Frustrating spins 1/2 and 5/2 on a polyhedron of 10 triangles and 3 quadrilaterals

Sites 1, 3, 9 have spin s = 5/2; sites 2, 4…8, 10 have spin s = 1/2. H = Σ J Sᵢ·Sⱼ over 21 bonds:
J = 2 on 1–2, 2–3, 2–9, 4–5, 4–6, 5–8, 6–10, 7–8, 7–10
J = 1 on 1–4, 1–8, 3–4, 3–10, 8–9, 9–10
J = x on 4–8, 4–10, 5–6, 5–7, 6–7, 8–10
As x rises from 0, bound the first point x* at which the ground state's total spin changes.

Bounds are rounded outwards (lower ones down, upper ones up), and the intercepts and slopes of the states' lines are rounded up. Percentages come from the printed bounds.

Write H = A + xB. For x ≤ 0, Lieb–Mattis applies to the sublattices {1,3,5,6,7,9} and {2,4,8,10}, of spins 3×5/2 + 3×1/2 = 9 and 4×1/2 = 2, so S = 7. Let E be the lowest energy with S = 7, and F that of the other 11 sectors. Certified diagonalization (0.4 s) gives, at x = 0:
S | multiplets | energy ≥ | slope ⟨B⟩ ≤
3 | 590 | −13.817 | 0.431
4 | 549 | −15.532 | 0.615
5 | 445 | −17.266 | 0.898
6 | 321 | −19.028 | 1.136
7 | 201 | −20.805 | 1.377
8 | 102 | −14.053 | 1.425
9 | 38 | −6.432 | 1.500
10 | 9 | 1.892 | 1.501
The 4 sectors left out have energy ≥ −12.178.

Split B into solvable pieces, with S(…) summing spins:
  0.5 S(4,8,10)² ≥ 0.5×(1/2)×(3/2) = 0.375
  0.5 S(5,6,7)² ≥ 0.5×(1/2)×(3/2) = 0.375
Subtract the squares' s(s+1) terms, 3×0.75 = 2.25. So B ≥ 0.375 + 0.375 − 2.25 = −1.5. By Weyl, F ≥ −19.028 − 1.5x while E's state at x = 0 gives E ≤ −20.804 + 1.377x, so x* ≥ 1.776/2.877 ≥ 0.617.

E and F are concave, so they lie above their chords and below their states' lines ⟨A⟩ + x⟨B⟩. The spin holds while one of E's lines is under F's chords, and has changed once one of F's lines is under E's chords. A coarse scan first finds the spin changed at x = 1.5, so start there.
x = 1.5: E ≥ −18.849 with line −20.627 + 1.186x, and F ≥ −18.898 (S = 6) with line −18.633 − 0.176x.
  −20.627 + 1.186x minus F's chord is −1.599 at 0 and 0.05 at 1.5, so x* ≥ 1.5×1.599/1.649 ≥ 1.454.
  −18.633 − 0.176x minus E's chord is 2.172 at 0 and −0.048 at 1.5, so x* ≤ 1.5×2.172/2.22 ≤ 1.468.
x = 1.46: E ≥ −18.896 with line −20.6417 + 1.1958x, and F ≥ −18.8902 (S = 6) with line −18.6386 − 0.1722x.
  [0, 1.46] is safe: at worst, at 1.46, −18.895 < −18.891.
  −20.6417 + 1.1958x minus F's chord is −0.005632 at 1.46 and 0.05 at 1.5, so x* ≥ 1.46 + 0.04×0.005632/0.055632 ≥ 1.4640.
  −18.6386 − 0.1722x minus E's chord is 0.005988 at 1.46 and −0.0479 at 1.5, so x* ≤ 1.46 + 0.04×0.005988/0.053888 ≤ 1.4645.

So 1.4640 ≤ x* ≤ 1.4645. The width is 0.034% of the lower end, and Weyl's bound reached 42% of that end. To first order in x, S = 4 would cross at (−15.532 + 20.805)/(1.377 − 0.615) ≈ 6.92. Classical spins start to cant near 1.19. Further diagonalization finds a ground state with S = 6 at x = 1.47, 1.5, 2 and 3; S = 7 at x = 5 and 10.